LiB⁷⁺ at a bond length of 3, 4dπ state: a lower bound for an excited state, by cutting at its nodes

An electron moves around two fixed nuclei on the z axis: A, of charge 5, at z = −1.5, and B, of charge 3, at z = 1.5. The boron nucleus is A, not B. The electron's distances are a from A and b from B. In atomic units, without the constant Coulomb energy between A and B,
  H = −∇²/2 + V, with V = −5/a − 3/b.
Use the prolate spheroidal coordinates λ = (a + b)/3 and μ = (a − b)/3, and let p = λ² − μ², so that λ ≥ 1, −1 ≤ μ ≤ 1 and V = 4μ/(3p) − 16λ/(3p). The eigenfunctions with angular momentum 1 about the axis can be taken to be (x + iy) times a function of λ times a function of μ. E is the energy of the one with one node in λ and one node in μ, named here by its united-atom limit. Numerically, E ≈ −1.67243 (computed). The task is to prove E ≥ −1.673 without a basis set.

With the factor x + iy taken out, 4.5p(H + 1.673) acts as the sum of
  L = −(λ² − 1)∂²/∂λ² − 4λ∂/∂λ + 7.5285λ² − 24λ and
  M = −(1 − μ²)∂²/∂μ² + 4μ∂/∂μ + 6μ − 7.5285μ².
Let F be L's eigenvalue with one node, and G be M's with one node. If −1.673 is replaced by a higher energy, F + G falls, because p > 0, and it vanishes at E. So the claim is that F + G ≥ 0. Numerically F ≈ −1.78273 and G ≈ 1.79141, so the two lower bounds can afford to lose 0.00868 between them.

To bound an eigenvalue with n nodes, cut the range at any n points. Vanishing there is n conditions, so by the min–max principle the eigenvalue is at least the lowest of the pieces' own lowest eigenvalues, for functions that vanish at the cuts. Nothing is lost if the cuts are at the true nodes. By Barta's inequality, a piece's lowest eigenvalue is at least the infimum of w = Lφ/φ, or Mφ/φ, for any smooth φ that is positive inside it. Take φ to be exp(−S) times a factor that vanishes at the cuts, with separate coefficients in S on each piece. Each round works on one variable, and first tries moving its cuts, if any are free to move. If there are none, or that wins back too little of the loss, it adds a term instead. The terms to try are drawn at random from a short list, with some constants sized from the computed mean of λ on its outermost piece. They are judged by the total over the pieces, since moving the cuts can share out a gain. Optimized values are only computed. The losses come from the printed numbers, as does the final percentage, which is rounded up.

A hydrogen-like 4d orbital with this energy has its radial node at r ≈ 1.64. At that distance from the axis in the midplane, λ = √(1 + 4r²/9), so first cut at λ = 1.5.
On 1 ≤ λ ≤ 1.5, with φ = (1.5 − λ) exp(−αλ),
  w = −α²(λ² − 1) + (4α − 24)λ + 7.5285λ² − 2α(λ² − 1)/(1.5 − λ) + 4λ/(1.5 − λ).
The best choice is α ≈ 2.234, for which inf w ≈ 0.02.
On λ ≥ 1.5, with φ = (λ − 1.5) exp(−αλ),
  w = −α²(λ² − 1) + (4α − 24)λ + 7.5285λ² + 2α(λ² − 1)/(λ − 1.5) − 4λ/(λ − 1.5).
The best choice is α ≈ 2.40, for which inf w ≈ −4.07.

First cut μ at the node of the united atom's spherical harmonic, μ = 0.
On −1 ≤ μ ≤ 0, with φ = −μ exp(−αμ),
  w = 2α(1 − μ²)/μ + 4 − α²(1 − μ²) + (6 − 4α)μ − 7.5285μ².
The best choice is α ≈ 0.000, for which inf w ≈ −9.5.
On 0 ≤ μ ≤ 1, with φ = μ exp(−αμ),
  w = 2α(1 − μ²)/μ + 4 − α²(1 − μ²) + (6 − 4α)μ − 7.5285μ².
The best choice is α ≈ 0.000, for which inf w ≈ 2.5.

Round 1. The bounds lose 2.3 on F and 11 on G, so work on G. The lowest piece is −1 ≤ μ ≤ 0. A piece's level rises as it shrinks, so adjust the cut numerically, towards equal bounds. Rounded, the new cut is at μ = −0.4, and inf w on the pieces is −3.1 and −2.5.

Round 2. The bounds lose 2.3 on F and 4.9 on G, so work on G. An attempt to move the cut gains little. The piece whose bound is furthest below its own computed level is −0.4 ≤ μ ≤ 1, where the best S is about 0.953μ, for which w is 3.2, 3.9, 3.3, 1.6 and −1.3 at μ = −0.3, 0, 0.3, 0.6 and 0.9. Try another term in S:
  term | inf w on each piece
  1/(2 + μ) | −0.94, 1.83
  μ⁶ | −1.22, 0.36
  μ⁴ | −0.99, 1.25
  ln(2 − μ) | −0.70, 2.20
Keep ln(2 − μ), which has the highest total, so that S = αμ + β ln(2 − μ).

Round 3. The bounds lose 2.3 on F and 2.5 on G, so work on G. The lowest piece is −1 ≤ μ ≤ −0.4. A piece's level rises as it shrinks, so adjust the cut numerically, towards equal bounds. Rounded, the new cut is at μ = −0.514, and inf w on the pieces is 1.522 and 1.516.

Round 4. The bounds lose 2.3 on F and 0.28 on G, so work on F. The lowest piece is λ ≥ 1.5. A piece's level rises as it shrinks, so adjust the cut numerically, towards equal bounds. Rounded, the new cut is at λ = 1.584, and inf w on the pieces is −2.24 and −2.26.

Round 5. The bounds lose 0.48 on F and 0.28 on G, so work on F. An attempt to move the cut gains little. The piece whose bound is furthest below its own computed level is λ ≥ 1.584, where the best S is about 2.28λ, for which w is 31.96, −1.59, −1.97, 8.32 and 69.78 at λ = 1.6, 2, 2.7, 4.4 and 7.8. Try another term in S:
  term | inf w on each piece
  λ² | −2.080, −2.256
  1/(3 + λ) | −2.061, −1.584
  1/(1 + λ) | −2.053, −1.555
  1/λ | −2.079, −1.708
On the unbounded piece, λ² or λ³ would send w to −∞, so neither is ever used there, and the last entry in such a row is just the old bound.
Keep 1/(1 + λ), which has the highest total, so that S = αλ + β/(1 + λ).

Round 6. The bounds lose 0.27 on F and 0.28 on G, so work on G. An attempt to move the cut gains little. The piece whose bound is furthest below its own computed level is −0.514 ≤ μ ≤ 1, where the best S is about 2.949μ + 3.9 ln(2 − μ), for which w is 1.95, 1.96, 1.75, 1.55 and 3.15 at μ = −0.4, −0.1, 0.2, 0.6 and 0.9. Try another term in S:
  term | inf w on each piece
  ln(1 + μ²) | 1.525, 1.794
  μ⁶ | 1.524, 1.633
  μ³ | 1.525, 1.715
  μ⁴ | 1.525, 1.725
  μ² | 1.525, 1.796
Keep μ², which has the highest total, so that S = αμ + β ln(2 − μ) + γμ².

Round 7. The bounds lose 0.27 on F and 0.27 on G, so work on F. The lowest piece is 1 ≤ λ ≤ 1.584. A piece's level rises as it shrinks, so adjust the cut numerically, towards equal bounds. Rounded, the new cut is at λ = 1.5743, and inf w on the pieces is −1.826 and −1.827.

Round 8. The bounds lose 0.044 on F and 0.27 on G, so work on G. The lowest piece is −1 ≤ μ ≤ −0.514. A piece's level rises as it shrinks, so adjust the cut numerically, towards equal bounds. Rounded, the new cut is at μ = −0.523, and inf w on the pieces is 1.756 and 1.751.

Round 9. The bounds lose 0.044 on F and 0.040 on G, so work on F. An attempt to move the cut gains little. The piece whose bound is furthest below its own computed level is λ ≥ 1.5743, where the best S is about 2.51601λ + 2.56/(1 + λ), for which w is −1.676, −1.744, −1.814, 0.557 and 22.555 at λ = 1.6, 2, 2.7, 4.4 and 7.8. Try another term in S:
  term | inf w on each piece
  1/λ | −1.820, −1.758
  1/(3 + λ) | −1.820, −1.749
  λ² | −1.820, −1.827
  ln(3 + λ) | −1.820, −1.755
  ln(λ) | −1.821, −1.810
Keep 1/(3 + λ), which has the highest total, so that S = αλ + β/(1 + λ) + γ/(3 + λ).

Round 10. The bounds lose 0.037 on F and 0.040 on G, so work on G. An attempt to move the cut gains little. The piece whose bound is furthest below its own computed level is −0.523 ≤ μ ≤ 1, where the best S is about 1.4055μ + 0.8 ln(2 − μ) − 0.44μ², for which w is 2.558, 1.756, 1.789, 1.757 and 1.916 at μ = −0.4, −0.1, 0.2, 0.6 and 0.9. Try another term in S:
  term | inf w on each piece
  μ³ | 1.756, 1.794
  1/(2 − μ) | 1.756, 1.779
  ln(1 + μ²) | 1.756, 1.753
Keep μ³, which has the highest total, so that S = αμ + β ln(2 − μ) + γμ² + δμ³.

Round 11. The bounds lose 0.037 on F and 0.035 on G, so work on F. The lowest piece is 1 ≤ λ ≤ 1.5743. A piece's level rises as it shrinks, so adjust the cut numerically, towards equal bounds. Rounded, the new cut is at λ = 1.57279, and inf w on the pieces is −1.78376 and −1.78368.

Round 12. The bounds lose 0.0010 on F and 0.035 on G, so work on G. The lowest piece is −1 ≤ μ ≤ −0.523. A piece's level rises as it shrinks, so adjust the cut numerically, towards equal bounds. Rounded, the new cut is at μ = −0.5242, and inf w on the pieces is 1.7877 and 1.7878.

The bounds are now about −1.78376 and 1.78774, whose sum is safely positive. So it is enough to prove F ≥ −1.786 and G ≥ 1.786. On each piece, try subsets of the terms, and keep the fewest that leave room for rounding. Round their coefficients one at a time, optimizing the rest again. With these rounded coefficients, each piece's inequality is one for a polynomial on an interval, and is proved by Bernstein subdivision:
  1 ≤ λ ≤ 1.57279: φ = (1.57279 − λ) exp(−S) with S = 2.629λ + 1.06/(1 + λ) + 7/(3 + λ) gives w ≥ −1.786
  λ ≥ 1.57279: φ = (λ − 1.57279) exp(−S) with S = 2.6453λ + 0.84/(1 + λ) + 8/(3 + λ) gives w ≥ −1.786
  −1 ≤ μ ≤ −0.5242: φ = (−0.5242 − μ) exp(−S) with S = 3.299μ + 4.67 ln(2 − μ) − 0.005μ³ gives w ≥ 1.786
  −0.5242 ≤ μ ≤ 1: φ = (0.5242 + μ) exp(−S) with S = 0.513μ − 0.964 ln(2 − μ) − 0.63μ² − 0.13μ³ gives w ≥ 1.786
Hence F + G ≥ 0, and E ≥ −1.673, which is within 0.035% of the computed E.